Relaxation rate of a facilitated spin chain with a softened constraint

In equilibrium the sites of an infinite chain independently hold 0 or 1, with probabilities 2/3 and 1/3. Site i is redrawn at rate 1 if at least one of the sets {i + 2}, {i − 1, i + 1} and {i + 1, i + 3} holds only 1's, and at rate 1/20 otherwise. Bound the generator's gap Δ.

All bounds are rounded outwards (lower ones down, upper ones up). The percentage width comes from the printed bounds, as does the percentage after “at least”, which is rounded down.

Minus the generator is H = Σhᵢ, where hᵢ = g(1 − average over site i), and the rate g depends on the context, which is written with a dot for that site. Comparison with independent sites gives Δ ≥ 1/20.

On 2 free sites (in parentheses) between fixed ones, the nonzero blocks of H are
0(00,01,10,11)000 (and 1 more with this spectrum): [[2,−1,−1,0], [−2,3,0,−1], [−2,0,3,−1], [0,−2,−2,4]]/60, eigenvalues 0, 1/20 (×2), 1/10
0(00,01,10,11)010 (and 5 more with this spectrum): [[21,−20,−1,0], [−40,60,0,−20], [−2,0,22,−20], [0,−40,−40,80]]/60, characteristic polynomial x(x − 1)(60x² − 123x + 25), eigenvalues 0, 0.229, 1, 1.82
0(00,01,10,11)101 (and 5 more with this spectrum): [[2,−1,−1,0], [−2,3,0,−1], [−2,0,3,−1], [0,−2,−2,4]]/3, eigenvalues 0, 1 (×2), 2
1(00,01,10,11)000 (and 1 more with this spectrum): [[2,−1,−1,0], [−2,22,0,−20], [−2,0,3,−1], [0,−40,−2,42]]/60, characteristic polynomial x(20x − 1)(600x² − 660x + 41), eigenvalues 0, 1/20, (33 − √843)/60, (33 + √843)/60

On 3 free sites, the slowest blocks of H are
0(000,001,010,011,100,101,110,111)000 (and 1 more with this spectrum): [[3,−1,−1,0,−1,0,0,0], [−2,23,0,−1,0,−20,0,0], [−2,0,4,−1,0,0,−1,0], [0,−2,−2,24,0,0,0,−20], [−2,0,0,0,4,−1,−1,0], [0,−40,0,0,−2,62,0,−20], [0,0,−2,0,−2,0,5,−1], [0,0,0,−40,0,−40,−2,82]]/60, eigenvalues 0, 1/20, 0.0641, (33 − √843)/60, 0.116, …
1(000,001,010,011,100,101,110,111)000 (and 1 more with this spectrum): [[3,−1,−1,0,−1,0,0,0], [−2,23,0,−1,0,−20,0,0], [−2,0,23,−1,0,0,−20,0], [0,−2,−2,24,0,0,0,−20], [−2,0,0,0,4,−1,−1,0], [0,−40,0,0,−2,62,0,−20], [0,0,−40,0,−2,0,43,−1], [0,0,0,−40,0,−40,−2,82]]/60, eigenvalues 0, 1/20, 0.0641, 0.0822, 0.265, …

Upper bounds. A test function Σₓe^(ikx)uₓ gives Δ ≤ f/S, its Dirichlet form over its variance, per site. Below, [w] is 1 where the string w occurs and 0 elsewhere. For u = [000000] at k = 0, f sums probability × rate × |change|² over one direction of each move that contributes: 00000(1→0)00000 0.00578 × 1/30 × 36; 00000(1→0)00001 0.00289 × 1/30 × 25; 00000(1→0)0001 256/59049 × 1/30 × 16; 00000(1→0)001 128/19683 × 1/30 × 9; 00000(1→0)01 64/6561 × 2/3 × 4; 00000(1→0)100 128/19683 × 1/30 × 1; 00000(1→0)101 64/19683 × 2/3 × 1; 00000(1→0)11 32/6561 × 2/3 × 1; 10000(1→0)00000 0.00289 × 1/30 × 25; 10000(1→0)00001 0.00145 × 1/30 × 16; 10000(1→0)0001 128/59049 × 1/30 × 9; 10000(1→0)001 64/19683 × 1/30 × 4; 10000(1→0)01 32/6561 × 2/3 × 1; 1000(1→0)00000 256/59049 × 1/30 × 16; 1000(1→0)00001 128/59049 × 1/30 × 9; 1000(1→0)0001 64/19683 × 1/30 × 4; 1000(1→0)001 32/6561 × 1/30 × 1; 100(1→0)00000 128/19683 × 1/30 × 9; 100(1→0)00001 64/19683 × 1/30 × 4; 100(1→0)0001 32/6561 × 1/30 × 1; 10(1→0)00000 64/6561 × 1/30 × 4; 10(1→0)00001 32/6561 × 1/30 × 1; 1(1→0)00000 32/2187 × 1/30 × 1. S is the Fourier sum of the covariances at all distances, and both come from unrounded values. The best few distinct bounds from each length of string, with k the best multiple of π/2 or π/3 for each u:
u | mean | covariance at distance 0, 1, … | k | S | f | Δ ≤
[0] | 2/3 | 2/9 | 0 | 2/9 | 392/3645 | 196/405
[00] | 4/9 | 20/81, 8/81 | 0 | 4/9 | 698/3645 | 349/810
[10] | 2/9 | 14/81, −4/81 | π | 22/81 | 2/15 | 27/55
[000] | 8/27 | 152/729, 80/729, 32/729 | 0 | 376/729 | 314/2187 | 157/564
[100] | 4/27 | 92/729, −16/729, −16/729 | π/2 | 124/729 | 512/10935 | 128/465
[0000] | 16/81 | 1040/6561, 608/6561, 320/6561, 128/6561 | 0 | 3152/6561 | 1184/10935 | 222/985
[00000] | 32/243 | 0.114, 0.0704, 0.0412, 0.0217, … | 0 | 0.398 | 0.0814 | 0.205
[000000] | 64/729 | 0.0801, 0.0508, 0.0313, 0.0183, … | 0 | 0.308 | 0.0608 | 0.198
Optimizing u on 2, 3, 7, 9 sites (2, 4, 64, 256 parameters, 0.5 s) gives Δ ≤ 0.424, 0.232, 0.167, 0.162 at k = 0.

Lower bounds. Let εₘ be the least nonzero level of m consecutive terms with the worst fixed boundary. Terms more than 3 apart commute, so their products are ≥ 0, and ‖h‖ ≤ 1. Squaring the block and adding its translates, as Knabe did, then gives Δ ≥ (mεₘ − 3²)/(m − 3), which no length below makes positive. More flexibly, a semidefinite program makes Σᵢⱼhᵢhⱼ/(m − |i − j|) − γΣhᵢ/m + Y⊗1 − 1⊗Y ≥ 0 on the block, where Y acts on the excited states of m − 1 terms, within each class of strings that they connect. Over all translates Y cancels and only distant products are missing, so H² ≥ γH and Δ ≥ γ.
m | largest matrix | εₘ ≥ | that boundary | unknowns in Y | γ | seconds
4 | 16 | 1/20 | 0…000 | 448 | fails (≈ −0.021) | 0.09
5 | 32 | 1/20 | 0…000 | 1920 | 0.110 | 2
6 | 64 | 1/20 | 0…000 | 7936 | 0.137 | 61
7 | 128 | 0.049999 | 0…000 | – | not run | 0.1
8 | 256 | 0.049999 | 0…000 | – | not run | 0.6

What mattered at m = 5. Each version of that inequality is limited by a worst block state (uncertified), whose products at distance 0, 1, … add up to about the best γ, in units of its energy. With Y = 0 it has 51, 4, 16, 28, 1% of its energy on successive terms, whereas Y forces equal shares.
version | % of its energy in the leading contexts | products by distance | γ
Y = 0 | 0·010: 28, 0·101: 24, 0·100: 13, 0·110: 8, the rest: 27 | 0.770, −0.028, −0.190, −0.830, 0.018 | none
no products beyond distance 3 | 0·000: 36, 0·010: 19, 0·011: 9, 0·101: 8, the rest: 28 | 0.5309, −0.1527, −0.3568, 0.0135 | 0.0348
full | 0·000: 43, 0·010: 19, 0·011: 8, 0·101: 7, the rest: 23 | 0.461, −0.130, −0.268, 0.018, 0.030 | 0.110

So 0.137 ≤ Δ ≤ 0.162, a width of 15% of the upper bound. The level ε₈ ≤ 0.050001, with ≈0, ≈0, ≈0, ≈0, ≈0, ≈0, ≈0, 100% of its energy on successive terms (averaged over its degenerate states), lies at least 63% below Δ: the ends put it inside the bulk gap.